Ising model on the hexagonal lattice of chains: how to share the energy among clusters

The infinite hexagonal lattice of chains consists of the integer points (x, y, z), with metric R² = 3x² + 3xy + 3y² + 2z². Each site has a spin σ = ±1, and H = Σ J σᵢσⱼ, counting each pair once, with couplings labelled by symmetry class.

class | R² | example | pairs per site
1 | 2 | (0,0,0) to (0,0,1) | 1
2 | 3 | (0,0,0) to (1,0,0) | 3
3 | 5 | (0,0,0) to (1,0,1) | 6

Bound the ground-state energy per site, E₀, for (J₁, J₂, J₃) = (3, 2, 1), (12, 7, 4) and (−5, 1, 2).

With spatial averages C = ⟨σᵢσⱼ⟩, the energy per site is E = J₁C₁ + 3J₂C₂ + 6J₃C₃. If a cluster's energy ε averages to E over its symmetry images, then E₀ ≥ min ε. Equal shares divide each coefficient by the number of such terms in the cluster. Optimized shares, from a linear program, move weight between terms that are congruent under the lattice's symmetries. Consistent marginals also allow differences of congruent products that are not in H, which average to zero too. Every bound is checked exactly on all states. The clusters need not be nested, and a site's letter also stands for its value.

sites | cluster | terms in C₁, C₂, C₃ | states up to symmetry
6 | a (0,0,0), b (1,0,0), c (0,1,0), d (0,0,1), e (1,0,1), f (0,1,1) | 3, 6, 6 | 13
9 | a (0,0,−1), b (0,−1,0), c (1,−1,0), d (−1,0,0), e (0,0,0), f (1,0,0), g (−1,1,0), k (0,1,0), l (0,0,1) | 2, 12, 12 | 78
10 | a (0,0,0), b (1,0,0), c (2,0,0), d (0,1,0), e (1,1,0), f (0,0,1), g (1,0,1), k (2,0,1), l (0,1,1), m (1,1,1) | 5, 14, 14 | 288
14 | a (1,0,0), b (2,0,0), c (0,1,0), d (1,1,0), e (2,1,0), f (0,2,0), g (1,2,0), k (1,0,1), l (2,0,1), m (0,1,1), o (1,1,1), p (2,1,1), r (0,2,1), s (1,2,1) | 7, 24, 24 | 904

The 6-site cluster can be checked by hand. The table below lists its states up to symmetry and a flip of all spins, with their sums of the terms in C₁, C₂, C₃, and their energies.
For (3, 2, 1), equal shares for (C₁, C₂, C₃) are (1, 1, 1), which gives ε₁ ≥ −3.
For (12, 7, 4), equal shares are (4, 7/2, 4), which gives ε₂ ≥ −15.
For (−5, 1, 2), equal shares are (−5/3, 1/2, 2), which gives ε₃ ≥ −10.

abcdef | sums of its terms | ε₁ | 2ε₂ | 6ε₃
++++++ | 3, 6, 6 | 15 | 114 | 60
+++++− | 1, 2, 2 | 5 | 38 | 20
++++−− | −1, 2, −2 | −1 | −10 | −8
+++−−− | −3, 6, −6 | −3 | −30 | −24
++−++− | 3, −2, −2 | −1 | −6 | −60
++−+−+ | −1, −2, 2 | −1 | −6 | 28
++−+−− | 1, −2, −2 | −3 | −22 | −40
++−−−+ | −3, −2, 2 | −3 | −22 | 48

For (3, 2, 1), take σ = −1 only where y + z ≡ 0 mod 2 (2-site cell). Its moments (C₁, C₂, C₃) are (−1, −1/3, 1/3), so E₀ ≤ −3. The table gives a lowest state of each cluster under equal shares, and its lower bounds. Gaps, in brackets, are relative to the ordering energy (a uniformly random configuration’s energy minus this one’s), 3. Consistent marginals gain nothing over optimized shares on these clusters. An entry “same” repeats the bound to its left.

sites | lowest state | equal | optimized
6 | +++−−− | −3 | same
9 | ++−−−++−+ | −6 (100%) | −5 (67%)
10 | ++−−++−−−+ | −117/35 (11%) | −3
14 | +−−+++−+−−−++− | −27/7 (29%) | −3

So E₀ = −3. On 9 sites equal shares pick ++−−−++−+, which, averaged over the cluster's symmetries, gives ⟨be⟩ = 0 but ⟨bc⟩ = −1, although these are congruent.

For (12, 7, 4), take σ = −1 only where z ≡ 0 mod 2 (2-site cell). Its moments are (−1, 1, −1), so E₀ ≤ −15. Gaps, in brackets, are relative to the ordering energy, 15. Consistent marginals gain nothing over optimized shares on these clusters.

sites | lowest state | equal | optimized
6 | +++−−− | −15 | same
9 | ++−−−++−+ | −45/2 (50%) | −19 (27%)
10 | +++++−−−−− | −15 | same
14 | +++++++−−−−−−− | −15 | same

So E₀ = −15.

For (−5, 1, 2), take σ = −1 only where y ≡ 0 mod 2 (2-site cell). Its moments are (1, −1/3, −1/3), so E₀ ≤ −10. Gaps, in brackets, are relative to the ordering energy, 10. Consistent marginals gain nothing over optimized shares on these clusters.

sites | lowest state | equal | optimized
6 | ++−++− | −10 | same
9 | +−−−+−−−+ | −17 (70%) | −10
10 | ++−−+++−−+ | −80/7 (14%) | −10
14 | +−−+++−+−−+++− | −25/2 (25%) | −10

So E₀ = −10.

The linear programs for the two largest clusters took 0.1 s on 10 sites and 0.3 s on 14 sites.